# Squares that vanish on the high-spin state: the three half-filled orbitals of GeC⁺ at 2.70 Å, taken as a quartet

GeC⁺, with its nuclei 2.70 Å apart along z. We keep 3 electrons in 3 localized ROHF/def2-TZVP orbitals of the quartet, and freeze the other 34. Half filled in the mean field: 1 = σ(Ge–C), 2 = px(C), 3 = py(C).

H = Σ h_pq E_pq + ½ Σ (pq|rs) (E_pq E_rs − δ_qr E_ps), where E_pq = a†_p↑ a_q↑ + a†_p↓ a_q↓. It is defined by these rounded integrals, in millihartree, with h_pq = h_qp and (pq|rs) = (qp|rs) = (rs|pq). Any others are zero.
h11 = −1078, h22 = −1324, h33 = −1324
(11|11) = 339, (11|22) = 267, (11|33) = 267, (22|22) = 550, (22|33) = 496, (33|33) = 550
(12|12) = 11, (13|13) = 11, (23|23) = 27

Proved bounds are rounded outwards. Means, estimates and other approximate numbers below are rounded one at a time, so a list of them can miss its exact total in the last digit, and one that shows as zero may just be small.

The determinant |↑↑↑⟩, with every spin up, is the only one with its spin, so it is an exact eigenstate. Its energy is E₀ = −1078 − 1324 − 1324 + 267 + 267 + 496 − 11 − 11 − 27 = −2745. Is it the lowest state of 3 electrons, and by how much? The aim is to decide that by writing H − E₀ as a sum of squares |A|² = A†A with nothing left over.

Diagonalizing in floating point finds no lower state, so try to prove that there is none.

## Which squares can appear

The squares must add up to zero in this state, so each A must annihilate it. Write E12 for E_pq with p = 1 and q = 2, n1 = E11 and T12 = E12 + E21. The state has no singlet pair to remove and no room to add one, so P_pp = a_p↓ a_p↑ and P_pq = a_q↓ a_p↑ + a_p↓ a_q↑ annihilate it, and so do their adjoints. No electron can move either, so E_pq − δ_pq annihilates it too. Operators that remove a triplet pair don't, so the repulsion of triplet pairs has to be disposed of in some other way. Between the pairs pq and rs it is (pr|qs) − (ps|qr), with the lower triangle
12: 256
13: 0, 256
23: 0, 0, 469

## Cancelling the triplet repulsion

Each electron has two partners, so for any symmetric matrix λ we may subtract λ(1) + λ(2) from the repulsion of every pair if we add 2 λ to h. With three orbitals, λ has just as many elements as the triplet matrix, and cancels it exactly. The diagonal needs λ_pp + λ_qq = (pp|qq) − (pq|pq), and the rest λ_pq = (pq|rr) − (pr|rq), where r is the third orbital:
λ11 = 21.5, λ22 = 234.5, λ33 = 234.5

What remains is H − E₀ = Σ M_xy P_x†P_y + f. Between the pairs pq and rs, M is half of (pr|qs) + (ps|qr) for the shifted repulsion:
P11: 296
P22: 11, 81
P33: 11, 27, 81
P12: 0, 0, 0, 11
P13: 0, 0, 0, 0, 11
P23: 0, 0, 0, 0, 0, 27
The one-electron part f vanishes in the high-spin state. With its highest level taken as zero, it is
f = 180 − 180 n1

## Paying for the one-electron part

Let N_s = Σ |P_pp|² + ½ Σ_{p<q} |P_pq|² count the singlet pairs. It equals (3.75 − S(S + 1))/2 for total spin S, and so does the same sum for the adjoints. Call the margin of a matrix the largest γ for which its quadratic form is still a sum of squares after subtracting γ N_s. It is the lowest eigenvalue between normalized pairs, which we round down and check exactly. M has the margin 22, but f favours pairing the electrons in its lowest eigenvectors, and has to be paid for first.

The squares of the adjoints supply one-electron terms. For different p, q and r,
P_pp P_pp† − P_pp† P_pp = 1 − n_p
P_pq P_pq† − P_pq† P_pq = 2 − n_p − n_q
P_pq P_pp† − P_pp† P_pq = −E_pq
P_rq P_rp† − P_rp† P_rq = −E_pq
So look for a symmetric Q with Σ Q_xy (P_y P_x† − P_x† P_y) = f, up to a multiple of the fixed number of electrons. Then what remains is Σ Q_xy P_y P_x† + Σ (M − Q)_xy P_x†P_y. The simplest solution pays for each level with its own P_pp, and for each hop with the P_pp of the lower of its two orbitals:
Q(P11, P11) = 180
Q has the margin 0 and M − Q has 22, so H − E₀ ≥ 22 N_s.

There are more unknowns than equations, so the other pairs can share the load. A numerical search for the largest total margin reaches about 22.0 (computed, not proved), and its rounded Q gains nothing over the simplest solution, so we keep the simplest one.

## Result

So it is proved that the multiplet with S = 3/2 is the only ground state of this Hamiltonian, as Hund's first rule would suggest, with the energy −2745 exactly, and that every other spin lies above it by at least the amount in the table. Only these orbitals take part, and they were optimized for one spin, so this doesn't settle the molecule's own spin.
The last column comes from diagonalizing in floating point, and isn't part of the proof.

| S | N_s | lower bound on its energy minus E₀ | computed |
| --- | --- | --- | --- |
| 1/2 | 1.5 | 33 | 33.0 |

# The same method for the three half-filled orbitals of Fe(CO)Cl₂⁻ with its Fe–C bond stretched to 2.10 Å, taken as a quartet

Fe(CO)Cl₂⁻, trigonal planar at the metal, with its Fe–C bond stretched from 1.84 to 2.10 Å. It lies in the yz plane. Bond lengths in Å: C–O 1.15. We keep 3 electrons in 3 localized ROHF/def2-SVP orbitals of the quartet, and freeze the other 72. Half filled in the mean field: 1 = d′(Fe), 2 = dxy(Fe), 3 = d′′(Fe).

H = Σ h_pq E_pq + ½ Σ (pq|rs) (E_pq E_rs − δ_qr E_ps), where E_pq = a†_p↑ a_q↑ + a†_p↓ a_q↓. It is defined by these rounded integrals, in millihartree, with h_pq = h_qp and (pq|rs) = (qp|rs) = (rs|pq). Any others are zero.
h11 = −1857, h22 = −1876, h33 = −1845, h13 = −8
(11|11) = 861, (11|22) = 812, (11|33) = 801, (22|22) = 888, (22|33) = 815, (33|33) = 880
(12|12) = 31, (13|13) = 34, (23|23) = 35
(11|13) = 1, (22|13) = 5, (33|13) = 2
(12|23) = −2

The determinant |↑↑↑⟩, with every spin up, is the only one with its spin, so it is an exact eigenstate. Its energy is E₀ = −1857 − 1876 − 1845 + 812 + 801 + 815 − 31 − 34 − 35 = −3250. Is it the lowest state of 3 electrons, and by how much? The aim is to decide that by writing H − E₀ as a sum of squares |A|² = A†A with nothing left over.

Diagonalizing in floating point finds no lower state, so try to prove that there is none.

## Which squares can appear

The state has no singlet pair to remove and no room to add one, so P_pp = a_p↓ a_p↑ and P_pq = a_q↓ a_p↑ + a_p↓ a_q↑ annihilate it, and so do their adjoints. Operators that remove a triplet pair don't, so the repulsion of triplet pairs has to be disposed of in some other way. Between the pairs pq and rs it is (pr|qs) − (ps|qr), with the lower triangle
12: 781
13: 0, 767
23: −7, 0, 780

## Cancelling the triplet repulsion

Each electron has two partners, so for any symmetric matrix λ we may subtract λ(1) + λ(2) from the repulsion of every pair if we add 2 λ to h. The diagonal needs λ_pp + λ_qq = (pp|qq) − (pq|pq), and the rest λ_pq = (pq|rr) − (pr|rq), where r is the third orbital:
λ11 = 384, λ22 = 397, λ33 = 383, λ13 = 7

What remains is H − E₀ = Σ M_xy P_x†P_y + f. Between the pairs pq and rs, M is half of (pr|qs) + (ps|qr) for the shifted repulsion:
P11: 93
P22: 31, 94
P33: 34, 35, 114
P12: 0, 0, 0, 31
P13: −6, −2, −5, 0, 34
P23: 0, 0, 0, −2, 0, 35
The one-electron part f vanishes in the high-spin state. With its highest level taken as zero, it is
f = 13 − 10 n1 − 3 n2 + 6 T13

## Paying for the one-electron part

Let N_s = Σ |P_pp|² + ½ Σ_{p<q} |P_pq|² count the singlet pairs. It equals (3.75 − S(S + 1))/2 for total spin S, and so does the same sum for the adjoints. M has the margin 60, but f favours pairing the electrons in its lowest eigenvectors, and has to be paid for first.

The simplest solution pays for each level with its own P_pp, and for each hop with the P_pp of the lower of its two orbitals:
Q(P11, P11) = 10, Q(P22, P22) = 3, Q(P11, P13) = −6
Q has the margin −4.9 and M − Q has 54.9, so H − E₀ ≥ 50 N_s.

A numerical search for the largest total margin reaches about 60.1 (computed, not proved), and its rounded Q is
Q(P11, P11) = 11, Q(P22, P22) = 6, Q(P33, P33) = 1, Q(P12, P12) = 1, Q(P13, P13) = 3, Q(P23, P23) = 1, Q(P11, P22) = 6, Q(P11, P33) = 1, Q(P11, P13) = −4, Q(P22, P13) = −1, Q(P33, P13) = −1, Q(P12, P23) = −1
Q has the margin 0 and M − Q has 59.2, so H − E₀ ≥ 59.2 N_s.

## Result

So it is proved that the multiplet with S = 3/2 is the only ground state of this Hamiltonian, as Hund's first rule would suggest, with the energy −3250 exactly, and that every other spin lies above it by at least the amount in the table. Only these orbitals take part, and they were optimized for one spin, so this doesn't settle the molecule's own spin.
The last column comes from diagonalizing in floating point, and isn't part of the proof.

| S | N_s | lower bound on its energy minus E₀ | computed |
| --- | --- | --- | --- |
| 1/2 | 1.5 | 88.8 | 93.6 |

# The same method for the three half-filled orbitals of Fe(CO)Cl₂⁻ with its Fe–C bond stretched to 2.50 Å, taken as a quartet

Fe(CO)Cl₂⁻, trigonal planar at the metal, with its Fe–C bond stretched from 1.84 to 2.50 Å. It lies in the yz plane. Bond lengths in Å: C–O 1.15. We keep 3 electrons in 3 localized ROHF/def2-SVP orbitals of the quartet, and freeze the other 72. Half filled in the mean field: 1 = dxz(Fe), 2 = dxy(Fe), 3 = d′(Fe).

H = Σ h_pq E_pq + ½ Σ (pq|rs) (E_pq E_rs − δ_qr E_ps), where E_pq = a†_p↑ a_q↑ + a†_p↓ a_q↓. It is defined by these rounded integrals, in millihartree, with h_pq = h_qp and (pq|rs) = (qp|rs) = (rs|pq). Any others are zero.
h11 = −1824, h22 = −1825, h33 = −1809
(11|11) = 871, (11|22) = 811, (11|33) = 806, (22|22) = 885, (22|33) = 810, (33|33) = 871
(12|12) = 34, (13|13) = 33, (23|23) = 34

The determinant |↑↑↑⟩, with every spin up, is the only one with its spin, so it is an exact eigenstate. Its energy is E₀ = −1824 − 1825 − 1809 + 811 + 806 + 810 − 34 − 33 − 34 = −3132. Is it the lowest state of 3 electrons, and by how much? The aim is to decide that by writing H − E₀ as a sum of squares |A|² = A†A with nothing left over.

Diagonalizing in floating point finds no lower state, so try to prove that there is none.

## Which squares can appear

The state has no singlet pair to remove and no room to add one, so P_pp = a_p↓ a_p↑ and P_pq = a_q↓ a_p↑ + a_p↓ a_q↑ annihilate it, and so do their adjoints. Operators that remove a triplet pair don't, so the repulsion of triplet pairs has to be disposed of in some other way. Between the pairs pq and rs it is (pr|qs) − (ps|qr), with the lower triangle
12: 777
13: 0, 773
23: 0, 0, 776

## Cancelling the triplet repulsion

Each electron has two partners, so for any symmetric matrix λ we may subtract λ(1) + λ(2) from the repulsion of every pair if we add 2 λ to h. The diagonal needs λ_pp + λ_qq = (pp|qq) − (pq|pq), and the rest λ_pq = (pq|rr) − (pr|rq), where r is the third orbital:
λ11 = 387, λ22 = 390, λ33 = 386

What remains is H − E₀ = Σ M_xy P_x†P_y + f. Between the pairs pq and rs, M is half of (pr|qs) + (ps|qr) for the shifted repulsion:
P11: 97
P22: 34, 105
P33: 33, 34, 99
P12: 0, 0, 0, 34
P13: 0, 0, 0, 0, 33
P23: 0, 0, 0, 0, 0, 34
The one-electron part f vanishes in the high-spin state. With its highest level taken as zero, it is
f = 21 − 13 n1 − 8 n2

## Paying for the one-electron part

Let N_s = Σ |P_pp|² + ½ Σ_{p<q} |P_pq|² count the singlet pairs. It equals (3.75 − S(S + 1))/2 for total spin S, and so does the same sum for the adjoints. M has the margin 64.8, but f favours pairing the electrons in its lowest eigenvectors, and has to be paid for first.

The simplest solution pays for each level with its own P_pp, and for each hop with the P_pp of the lower of its two orbitals:
Q(P11, P11) = 13, Q(P22, P22) = 8
Q has the margin 0 and M − Q has 54.7, so H − E₀ ≥ 54.7 N_s.

A numerical search for the largest total margin reaches about 63.0 (computed, not proved), and its rounded Q is
Q(P11, P11) = 21, Q(P22, P22) = 17, Q(P33, P33) = 10, Q(P12, P12) = 2, Q(P13, P13) = 1, Q(P11, P22) = 18, Q(P11, P33) = 14, Q(P22, P33) = 13
Q has the margin 0 and M − Q has 62.3, so H − E₀ ≥ 62.3 N_s.

## Result

So it is proved that the multiplet with S = 3/2 is the only ground state of this Hamiltonian, as Hund's first rule would suggest, with the energy −3132 exactly, and that every other spin lies above it by at least the amount in the table. Only these orbitals take part, and they were optimized for one spin, so this doesn't settle the molecule's own spin.
The last column comes from diagonalizing in floating point, and isn't part of the proof.

| S | N_s | lower bound on its energy minus E₀ | computed |
| --- | --- | --- | --- |
| 1/2 | 1.5 | 93.45 | 96.2 |

# The same method for the three half-filled orbitals of Fe(CO)Cl₂⁻ with its Fe–C bond stretched to 3.50 Å, taken as a quartet

Fe(CO)Cl₂⁻, trigonal planar at the metal, with its Fe–C bond stretched from 1.84 to 3.50 Å. It lies in the yz plane. Bond lengths in Å: C–O 1.15. We keep 3 electrons in 3 localized ROHF/def2-SVP orbitals of the quartet, and freeze the other 72. Half filled in the mean field: 1 = dxz(Fe), 2 = dxy(Fe), 3 = d′(Fe).

H = Σ h_pq E_pq + ½ Σ (pq|rs) (E_pq E_rs − δ_qr E_ps), where E_pq = a†_p↑ a_q↑ + a†_p↓ a_q↓. It is defined by these rounded integrals, in millihartree, with h_pq = h_qp and (pq|rs) = (qp|rs) = (rs|pq). Any others are zero.
h11 = −1819, h22 = −1798, h33 = −1764
(11|11) = 881, (11|22) = 814, (11|33) = 799, (22|22) = 883, (22|33) = 789, (33|33) = 837
(12|12) = 34, (13|13) = 30, (23|23) = 34

The determinant |↑↑↑⟩, with every spin up, is the only one with its spin, so it is an exact eigenstate. Its energy is E₀ = −1819 − 1798 − 1764 + 814 + 799 + 789 − 34 − 30 − 34 = −3077. Is it the lowest state of 3 electrons, and by how much? The aim is to decide that by writing H − E₀ as a sum of squares |A|² = A†A with nothing left over.

Diagonalizing in floating point finds no lower state, so try to prove that there is none.

## Which squares can appear

The state has no singlet pair to remove and no room to add one, so P_pp = a_p↓ a_p↑ and P_pq = a_q↓ a_p↑ + a_p↓ a_q↑ annihilate it, and so do their adjoints. Operators that remove a triplet pair don't, so the repulsion of triplet pairs has to be disposed of in some other way. Between the pairs pq and rs it is (pr|qs) − (ps|qr), with the lower triangle
12: 780
13: 0, 769
23: 0, 0, 755

## Cancelling the triplet repulsion

Each electron has two partners, so for any symmetric matrix λ we may subtract λ(1) + λ(2) from the repulsion of every pair if we add 2 λ to h. The diagonal needs λ_pp + λ_qq = (pp|qq) − (pq|pq), and the rest λ_pq = (pq|rr) − (pr|rq), where r is the third orbital:
λ11 = 397, λ22 = 383, λ33 = 372

What remains is H − E₀ = Σ M_xy P_x†P_y + f. Between the pairs pq and rs, M is half of (pr|qs) + (ps|qr) for the shifted repulsion:
P11: 87
P22: 34, 117
P33: 30, 34, 93
P12: 0, 0, 0, 34
P13: 0, 0, 0, 0, 30
P23: 0, 0, 0, 0, 0, 34
The one-electron part f vanishes in the high-spin state. With its highest level taken as zero, it is
f = 17 − 5 n1 − 12 n2

## Paying for the one-electron part

Let N_s = Σ |P_pp|² + ½ Σ_{p<q} |P_pq|² count the singlet pairs. It equals (3.75 − S(S + 1))/2 for total spin S, and so does the same sum for the adjoints. M has the margin 59.5, but f favours pairing the electrons in its lowest eigenvectors, and has to be paid for first.

The simplest solution pays for each level with its own P_pp, and for each hop with the P_pp of the lower of its two orbitals:
Q(P11, P11) = 5, Q(P22, P22) = 12
Q has the margin 0 and M − Q has 55.5, so H − E₀ ≥ 55.5 N_s.

A numerical search for the largest total margin reaches about 59.5 (computed, not proved), and its rounded Q is
Q(P11, P11) = 2, Q(P22, P22) = 9, Q(P33, P33) = 1, Q(P12, P12) = 4, Q(P11, P22) = 4, Q(P11, P33) = 1, Q(P22, P33) = 2
Q has the margin 0 and M − Q has 59.1, so H − E₀ ≥ 59.1 N_s.

## Result

So it is proved that the multiplet with S = 3/2 is the only ground state of this Hamiltonian, as Hund's first rule would suggest, with the energy −3077 exactly, and that every other spin lies above it by at least the amount in the table. Only these orbitals take part, and they were optimized for one spin, so this doesn't settle the molecule's own spin.
The last column comes from diagonalizing in floating point, and isn't part of the proof.

| S | N_s | lower bound on its energy minus E₀ | computed |
| --- | --- | --- | --- |
| 1/2 | 1.5 | 88.65 | 93.0 |

# The same method for the three half-filled orbitals of H₆⁻ on a square lattice with spacing 1.90 Å, taken as a quartet

H₆⁻, on the sites (0,0), (0,1), (1,0), (2,0), (3,0), (4,0) of a square lattice with spacing 1.90 Å. We keep 3 electrons in 3 localized ROHF/cc-pVDZ orbitals of the quartet, and freeze the other 4. Half filled in the mean field: 1 = s(H2), 2 = s(H6), 3 = s(H1).

H = Σ h_pq E_pq + ½ Σ (pq|rs) (E_pq E_rs − δ_qr E_ps), where E_pq = a†_p↑ a_q↑ + a†_p↓ a_q↓. It is defined by these rounded integrals, in millihartree, with h_pq = h_qp and (pq|rs) = (qp|rs) = (rs|pq). Any others are zero.
h11 = −650, h22 = −424, h33 = −570, h12 = −13, h13 = −41, h23 = −35
(11|11) = 607, (11|22) = 74, (11|33) = 247, (22|22) = 539, (22|33) = 87, (33|33) = 528
(13|13) = 4, (23|23) = 1
(11|12) = 3, (11|13) = −11, (11|23) = 1, (22|12) = 5, (22|13) = 4, (22|23) = 4, (33|12) = −2, (33|13) = −9, (33|23) = 5
(13|23) = −1

The determinant |↑↑↑⟩, with every spin up, is the only one with its spin, so it is an exact eigenstate. Its energy is E₀ = −650 − 424 − 570 + 74 + 247 + 87 − 4 − 1 = −1241. Is it the lowest state of 3 electrons, and by how much? The aim is to decide that by writing H − E₀ as a sum of squares |A|² = A†A with nothing left over.

Let E be the lowest energy. Diagonalizing in floating point puts it below E₀, so first prove that.

## A trial state

H is small enough to diagonalize numerically, so we use the ground state and its energy to choose a short trial state, allowing up to seven configurations and 26 determinants in all. For an upper bound, mix these configurations, where |2↑0⟩ means a†_1↑ a†_1↓ a†_2↑ acting on the vacuum, and so on:
φ1 = |↑↑↓⟩ − |↓↑↑⟩
φ2 = |2↑0⟩
φ3 = |0↑2⟩
φ4 = |↑20⟩
φ5 = |↑02⟩
φ6 = |02↑⟩
The determinant |↑↑↓⟩ has the energy −650 − 424 − 570 + 74 + 247 + 87 = −1236. By the Slater–Condon rules, the lower triangle of ⟨φi|H + 1236|φj⟩ is
φ1: 7
φ2: 96, 267
φ3: 92, 4, 373
φ4: −30, 5, 1, 425
φ5: −29, 1, −16, 1, 464
φ6: −11, 0, 26, −33, 0, 530
Take ψ = 50 φ1 − 16 φ2 − 11 φ3 + 4 φ4 + 3 φ5 + 2 φ6. Then ⟨ψ|H + 1236|ψ⟩ = −133627 and ⟨ψ|ψ⟩ = 5406, so E ≤ −1236 − 133627/5406 ≤ −1260.7.

That is at least 19.7 below E₀, so the high-spin state isn't the ground state, and something must be left over. The same squares will then bound how much lower the other spins can be.

## Which squares can appear

The state has no singlet pair to remove and no room to add one, so P_pp = a_p↓ a_p↑ and P_pq = a_q↓ a_p↑ + a_p↓ a_q↑ annihilate it, and so do their adjoints. Operators that remove a triplet pair don't, so the repulsion of triplet pairs has to be disposed of in some other way. Between the pairs pq and rs it is (pr|qs) − (ps|qr), with the lower triangle
12: 74
13: 1, 243
23: −4, −1, 86

## Cancelling the triplet repulsion

Each electron has two partners, so for any symmetric matrix λ we may subtract λ(1) + λ(2) from the repulsion of every pair if we add 2 λ to h. The diagonal needs λ_pp + λ_qq = (pp|qq) − (pq|pq), and the rest λ_pq = (pq|rr) − (pr|rq), where r is the third orbital:
λ11 = 115.5, λ22 = −41.5, λ33 = 127.5, λ12 = −1, λ13 = 4, λ23 = 1

What remains is H − E₀ = Σ M_xy P_x†P_y + f. Between the pairs pq and rs, M is half of (pr|qs) + (ps|qr) for the shifted repulsion:
P11: 376
P22: 0, 622
P33: 4, 1, 273
P12: 4, 6, −1, 0
P13: −15, 0, −13, 0, 4
P23: 0, 3, 4, 0, −1, 1
The one-electron part f vanishes in the high-spin state. With its highest level taken as zero, it is
f = 296 − 104 n1 − 192 n2 − 15 T12 − 33 T13 − 33 T23

## Paying for the one-electron part

Let N_s = Σ |P_pp|² + ½ Σ_{p<q} |P_pq|² count the singlet pairs. It equals (3.75 − S(S + 1))/2 for total spin S, and so does the same sum for the adjoints. M has the margin −0.3, but f favours pairing the electrons in its lowest eigenvectors, and has to be paid for first.

The simplest solution pays for each level with its own P_pp, and for each hop with the P_pp of the lower of its two orbitals:
Q(P11, P11) = 104, Q(P22, P22) = 192, Q(P11, P13) = 33, Q(P22, P12) = 15, Q(P22, P23) = 33
Q has the margin −17.9 and M − Q has −9.9, so H − E₀ ≥ −27.8 N_s.

A numerical search for the largest total margin reaches about −15.5 (computed, not proved), and its rounded Q is
Q(P11, P11) = 144, Q(P22, P22) = 232, Q(P33, P33) = 38, Q(P12, P12) = 2, Q(P13, P13) = 4, Q(P23, P23) = 4, Q(P11, P33) = 31, Q(P11, P12) = −2, Q(P11, P13) = 21, Q(P11, P23) = −5, Q(P22, P33) = 3, Q(P22, P12) = 17, Q(P22, P13) = −1, Q(P22, P23) = 29, Q(P33, P12) = 5, Q(P33, P13) = 9, Q(P33, P23) = 4, Q(P12, P23) = 3
Q has the margin −1.2 and M − Q has −16, so H − E₀ ≥ −17.2 N_s.

## Result

So it is proved that the ground state of this Hamiltonian lies between 19.7 and 25.8 below the high-spin state, and that each spin obeys the bound in the table.
The last column comes from diagonalizing in floating point, and isn't part of the proof.

| S | N_s | lower bound on its energy minus E₀ | computed |
| --- | --- | --- | --- |
| 1/2 | 1.5 | −25.8 | −20.1 |